Anticommuting sets for a compass model on an infinite decorated chain of four sites per cell

Each site has a spin ½ with Pauli matrices X, Y, Z, and a string is a product of these. H is the sum of h over all shifts of the site numbers by multiples of 4. Enclose the ground-state energy per cell, e₀, for
  (a) h = −X₁X₂ − Y₂Y₃ − X₂X₄ − Z₂Z₅ − Z₄Z₈
  (b) h = −Y₁Y₂ − X₂X₃ − 3X₂X₄ − 3Z₂Z₅ − 2Z₄Z₈
  (c) h = X₁X₂ + X₂X₃ + Z₂Z₄ + Y₂Y₅ + X₄X₈

Bounds are rounded outwards (lower ones down, upper ones up). Percentages come from the rounded numbers as printed.

(a) Giving each term its own lowest eigenvalue, e₀ ≥ −5. After averaging the state over shifts, a string and its shifts have the same mean. These terms anticommute:
  X₁X₂ with Y₂Y₃, Z₂Z₅
  Y₂Y₃ with X₂X₄, Z₂Z₅
  X₂X₄ with Z₂Z₅, Z₄Z₈
  Z₂Z₅ with X₅X₆
  Z₄Z₈ with X₆X₈
A sum Σ aP of mutually anticommuting strings squares to Σ a², so it is at least −√(Σ a²). Splitting the terms into such groups,
  −X₁X₂ − Y₂Y₃ − Z₂Z₅ ≥ −√(1 + 1 + 1) = −√3
  −X₂X₄ − Z₄Z₈ ≥ −√(1 + 1) = −√2
and e₀ ≥ −√2 − √3 ≥ −3.1463.

Putting a = ⟨P⟩ gives Σ⟨P⟩² ≤ 1 on any such set. These inequalities can be added with weights, even where the sets overlap. The weighted sets
  6 × {X₁X₂, Y₂Y₃, Z₂Z₅}
  1 × {Y₂Y₃, X₂X₄, Z₂Z₅}
  5 × {X₂X₄, Z₄Z₈}
add up to 6⟨X₁X₂⟩² + 7⟨Y₂Y₃⟩² + 6⟨X₂X₄⟩² + 7⟨Z₂Z₅⟩² + 5⟨Z₄Z₈⟩² ≤ 12. By Cauchy–Schwarz, with each squared coupling divided by its coefficient in that sum,
  ⟨h⟩² ≤ 12·(1/6 + 1/7 + 1/6 + 1/7 + 1/5) = 344/35,
so e₀ ≥ −3.1351.

For an upper bound, take these blocks side by side (unnormalized, with Z = 1 on ↑), repeated every four sites:
  5|↑↑↑⟩ + 3|↑↑↓⟩ − 4|↑↓↑⟩ − 3|↑↓↓⟩ + |↓↑↑⟩ + |↓↑↓⟩ − 4|↓↓↑⟩ − 6|↓↓↓⟩ on sites 2, 3 and 5, with ⟨X₂⟩ = 84/113, ⟨X₅⟩ = 104/113, ⟨Y₂Y₃⟩ = 62/113, ⟨Z₂Z₅⟩ = 43/113
  5|↑⟩ + |↓⟩ on site 4, with ⟨X₄⟩ = 5/13, ⟨Z₄⟩ = 12/13
A term's mean is the product of its parts' means in the blocks. This gives ⟨h⟩ = −(104/113)·(84/113) − 62/113 − (84/113)·(5/13) − 43/113 − (12/13)·(12/13) ≤ −2.7513.

Hence −3.1351 ≤ e₀ ≤ −2.7513, a gap of 14% of the trial energy's depth below the spectrum's mean (at 0). A ring of 12 sites gives −2.877 (uncertified).

(b) Term by term, e₀ ≥ −10. These terms anticommute:
  Y₁Y₂ with X₂X₃, X₂X₄, Z₂Z₅
  X₂X₃ with Z₂Z₅
  X₂X₄ with Z₂Z₅, Z₄Z₈
  Z₂Z₅ with Y₅Y₆
  Z₄Z₈ with X₆X₈
Grouping the terms,
  −Y₁Y₂ − X₂X₃ − 3Z₂Z₅ ≥ −√(1 + 1 + 9) = −√11
  −3X₂X₄ − 2Z₄Z₈ ≥ −√(9 + 4) = −√13
and e₀ ≥ −√11 − √13 ≥ −6.9222.

The weighted sets
  2 × {Y₁Y₂, X₂X₃, Z₂Z₅}
  3 × {Y₁Y₂, X₂X₄, Z₂Z₅}
  3 × {X₂X₄, Z₄Z₈}
add up to 5⟨Y₁Y₂⟩² + 2⟨X₂X₃⟩² + 6⟨X₂X₄⟩² + 5⟨Z₂Z₅⟩² + 3⟨Z₄Z₈⟩² ≤ 8. By Cauchy–Schwarz,
  ⟨h⟩² ≤ 8·(1/5 + 1/2 + 9/6 + 9/5 + 4/3) = 128/3,
so e₀ ≥ −8√6/3 ≥ −6.5320.

For an upper bound, take these blocks side by side, repeated every four sites:
  |↓⟩ on site 1, with ⟨Y₁⟩ = 0, ⟨Z₁⟩ = −1
  |↑↑⟩ − |↑↓⟩ − 5|↓↑⟩ on sites 2 and 4, with ⟨X₂⟩ = −10/27, ⟨Y₂⟩ = 0, ⟨Z₂⟩ = −23/27, ⟨Z₄⟩ = 25/27, ⟨X₂X₄⟩ = 10/27
  |↑⟩ − |↓⟩ on site 3, with ⟨X₃⟩ = −1
This gives ⟨h⟩ = −(−10/27)·(−1) − 3·(10/27) − 3·(−23/27)·(−1) − 2·(25/27)·(25/27) = −4193/729 ≤ −5.7517.

Hence −6.5320 ≤ e₀ ≤ −5.7517, a gap of 14% of the trial energy's depth below the spectrum's mean (at 0). A ring of 12 sites gives −5.958.

(c) Term by term, e₀ ≥ −5. These terms anticommute:
  X₁X₂ with Z₂Z₄, Y₂Y₅
  X₂X₃ with Z₂Z₄, Y₂Y₅
  Z₂Z₄ with Y₂Y₅, X₄X₈
  Y₂Y₅ with X₅X₆
  X₄X₈ with Z₆Z₈
Grouping the terms,
  X₂X₃ + Z₂Z₄ + Y₂Y₅ ≥ −√(1 + 1 + 1) = −√3
  X₁X₂ + X₄X₈ ≥ −2 (term by term)
and e₀ ≥ −2 − √3 ≥ −3.7321.

The weighted sets
  1 × {X₁X₂, Z₂Z₄, Y₂Y₅}
  1 × {X₂X₃, Z₂Z₄, Y₂Y₅}
  1 × {Z₂Z₄, X₄X₈}
add up to ⟨X₁X₂⟩² + ⟨X₂X₃⟩² + 3⟨Z₂Z₄⟩² + 2⟨Y₂Y₅⟩² + ⟨X₄X₈⟩² ≤ 3. By Cauchy–Schwarz,
  ⟨h⟩² ≤ 3·(1 + 1 + 1/3 + 1/2 + 1) = 23/2,
so e₀ ≥ −√46/2 ≥ −3.3912.

For an upper bound, start from the uniform mixture with X₁X₂ = X₂X₃ = X₄X₈ = −1, repeated every four sites. With c = cos θ and s = sin θ, U = exp(iθG/2) has U†PU = cP + i·sPG if P anticommutes with G. Apply U, with all its repeats, in turn for
  G = Z₂X₃Y₅, c₁ = 24/25, s₁ = −7/25
  G = Y₂X₃Z₄, c₂ = 40/41, s₂ = 9/41
Only products of the fixed strings have nonzero means in the starting state, so ⟨X₁X₂⟩ = −c₁²c₂ = −4608/5125, ⟨X₂X₃⟩ = −c₁c₂ = −192/205, ⟨Z₂Z₄⟩ = −c₁s₂ = −216/1025, ⟨Y₂Y₅⟩ = s₁ = −7/25, ⟨X₄X₈⟩ = −c₂² = −1600/1681. This gives ⟨h⟩ = −4608/5125 − 192/205 − 216/1025 − 7/25 − 1600/1681 ≤ −3.2782.

Hence −3.3912 ≤ e₀ ≤ −3.2782, a gap of 3.4% of the trial energy's depth below the spectrum's mean (at 0). A ring of 12 sites, which the trial state does not fit, gives −2.695.